A bulk exciton with Rashba coupling in both bands

In effective atomic units, H = ½p² + 0.75(σ_xp_y − σ_yp_x) − 0.4(τ_xp_y − τ_yp_x) − 1/r describes the relative motion at zero total momentum, with Pauli matrices σ and τ for the two carriers and no exchange. Enclose E, the lowest level with J_z = L_z + (σ_z + τ_z)/2 = 0, even parity under x → −x combined with σ_xτ_x and odd parity in z, in the 3D continuum.

Bounds are rounded outwards (lower ones down, upper ones up). Gaps and percentages come from the printed numbers.

The mirror parity makes the two helicities equal, so the couplings add. Without the attraction, H₀ has in this sector the lowest band ½p² − √((0.35p_y)² + (0.35p_x)²). Its minimum is at |p| = 0.35, where the energy is E₀ = −0.35²/2 = −0.06125. Below, a label (m, spin) stands for its normalized projection on the mirror sector.

Absorbing the coupling into a matrix gauge field costs at most (1.3225 + 1.3225)/2, so the diamagnetic inequality in z > 0 gives E ≥ −0.125 − 1.3225 = −1.4475. Giving 0.29p² to the attraction puts its lowest level in this sector, n = 2, at −0.125/0.58. Then the band of H₀ − 0.29p² starts at −0.35²/0.84 = −7/48. Together, E ≥ −0.3614. From above, the trial function r e^(−λr) with nℓ, m, spin = 2p, 0, ↑↓ has ⟨H⟩ = 0.5λ² − 0.5λ, and λ = 0.5 gives E ≤ −0.125.

To prove E ≥ ε, show that H − ε has no negative eigenvalue. For a share t of the kinetic energy, write H − ε = [t(p² + λ²)/2 − 1/r] + W. The bracket is diagonal in the Sturmians, which are Coulomb functions with the common exponent λ and ⟨1/r⟩ = 1. Its entries are tλn − 1, with n = radial nodes + ℓ + 1, so only the first few are negative. If W ≥ 0, then W ≥ WP(PWP)⁻¹PW for any projector P (Aronszajn), and with P on a few Sturmians that leaves a finite matrix. For one function φ, with w = ⟨s, Wφ⟩ on each Sturmian s, the determinant changes sign, so that one negative eigenvalue is lifted, if ⟨φ, Wφ⟩ + Σw²/(tλn − 1) < 0. Sturmians left out of a table have w = 0.

Take t = 0.56, λ = 0.7 and ε = −0.277. Then the band of H₀ − 0.28p² starts at −0.35²/0.88 = −49/352. That is at least ε + tλ²/2 = −0.1398, so W ≥ 0. For the single Sturmian φ with nℓ, m, spin = 2p, 0, ↑↓,
  Wφ = [0.616/r + 0.032 + 0.75(σ_xp_y − σ_yp_x) − 0.4(τ_xp_y − τ_yp_x)]φ.
The table has each operator's element between s and φ at λ = 1. By scaling, w is their sum with the weights 0.032/0.7 ≈ 0.045714, 0.75 and −0.4, plus 0.616 for s = φ.
s (nℓ, m, spin) | overlap | σ_xp_y − σ_yp_x | τ_xp_y − τ_yp_x | w | tλn − 1 | w²/(tλn − 1)
2p, 0, ↑↓ | 2 | 0 | 0 | 0.7074 | −0.216 | −2.317
3p, 0, ↑↓ | −1 | 0 | 0 | −0.04571 | 0.176 | 0.01187
3d, 1, ↓↓ | 0 | −√2 | −√2 | −0.4950 | 0.176 | 1.392
The last column and ⟨φ, Wφ⟩ = 0.7074 add up to −0.21 < 0. That lifts the bracket's only negative entry, so E ≥ −0.277.

Now P takes all Sturmians with n ≤ N. The upper bound is Rayleigh–Ritz's in the same shells, with its own λ, and both are checked in interval arithmetic.
N | functions | λ | t | lower | upper | gap/binding | seconds, given λ
2 | 1 | 0.75 | 0.52 | −0.274 | −0.125 | 0.96 | 0.008
3 | 3 | 0.7 | 0.47 | −0.233 | −0.201 | 0.21 | 0.007
4 | 6 | 0.65 | 0.48 | −0.2192 | −0.2127 | 0.042 | 0.008
6 | 15 | 0.65 | 0.47 | −0.216184 | −0.216023 | 0.0010 | 0.008
8 | 28 | 0.65 | 0.47 | −0.21612149 | −0.2161186 | 1.9e-5 | 0.009
11 | 55 | 0.65 | 0.47 | −0.2161205063 | −0.2161205016 | 3.0e-8 | 0.01
The binding energy obeys 0.1548705016 ≤ E₀ − E ≤ 0.1548705063, and relative gaps use its lower end. The earlier lower bounds fall short of the best upper one by 795% (diamagnetic inequality), 94% (shared kinetic energy) and 39% (one-function projection).

Perturbation theory from −1/8 adds −0.1225 (ℓ = 2) at second order. Its total, −0.2475, is below the best lower bound by 20% of the binding energy.

Keeping only the lowest angular momenta, at N = 8 and the same λ, with t searched afresh:
max ℓ | its weight in ψ at N = 11 (uncertified) | lower | upper
1 | 0.5735 | −0.280 | −0.124
2 | 0.3462 | −0.233 | −0.203
3 | 0.0640 | −0.2192 | −0.2131
4 | 0.0141 | −0.21652 | −0.21568
5 | 0.0019 | −0.216173 | −0.216045

The best Ritz function's moments (uncertified), with the first trial's in brackets, are ⟨1/r⟩ ≈ 0.276 (0.250), ⟨r⟩ ≈ 4.48 (5.00), ⟨σ_xp_y − σ_yp_x⟩ ≈ −0.448 (0), ⟨τ_xp_y − τ_yp_x⟩ ≈ −0.448 (0) and ⟨σ·τ⟩ ≈ 1.00 (1.00).

Other levels, bounded the same way:
sector | level | lower | upper | level − E ≥ | ≤
J_z = 0, even mirror parity, even in z | 1 | −0.61163 | −0.61162 | −0.39551 | −0.39549
J_z = 0, odd mirror parity, even in z | 1 | −1.42181 | −1.42180 | −1.20569 | −1.20567
J_z = 1, even in z | 1 | −1.26349 | −1.26348 | −1.04737 | −1.04735

Varying a factor on the coupling:
factor | E₀ | binding at least | at most
0.3 | −0.005513 | 0.12990 | 0.12991
0.7 | −0.03001 | 0.14406 | 0.14407
1 | −0.06125 | 0.15487 | 0.15488
1.4 | −0.1201 | 0.16728 | 0.16729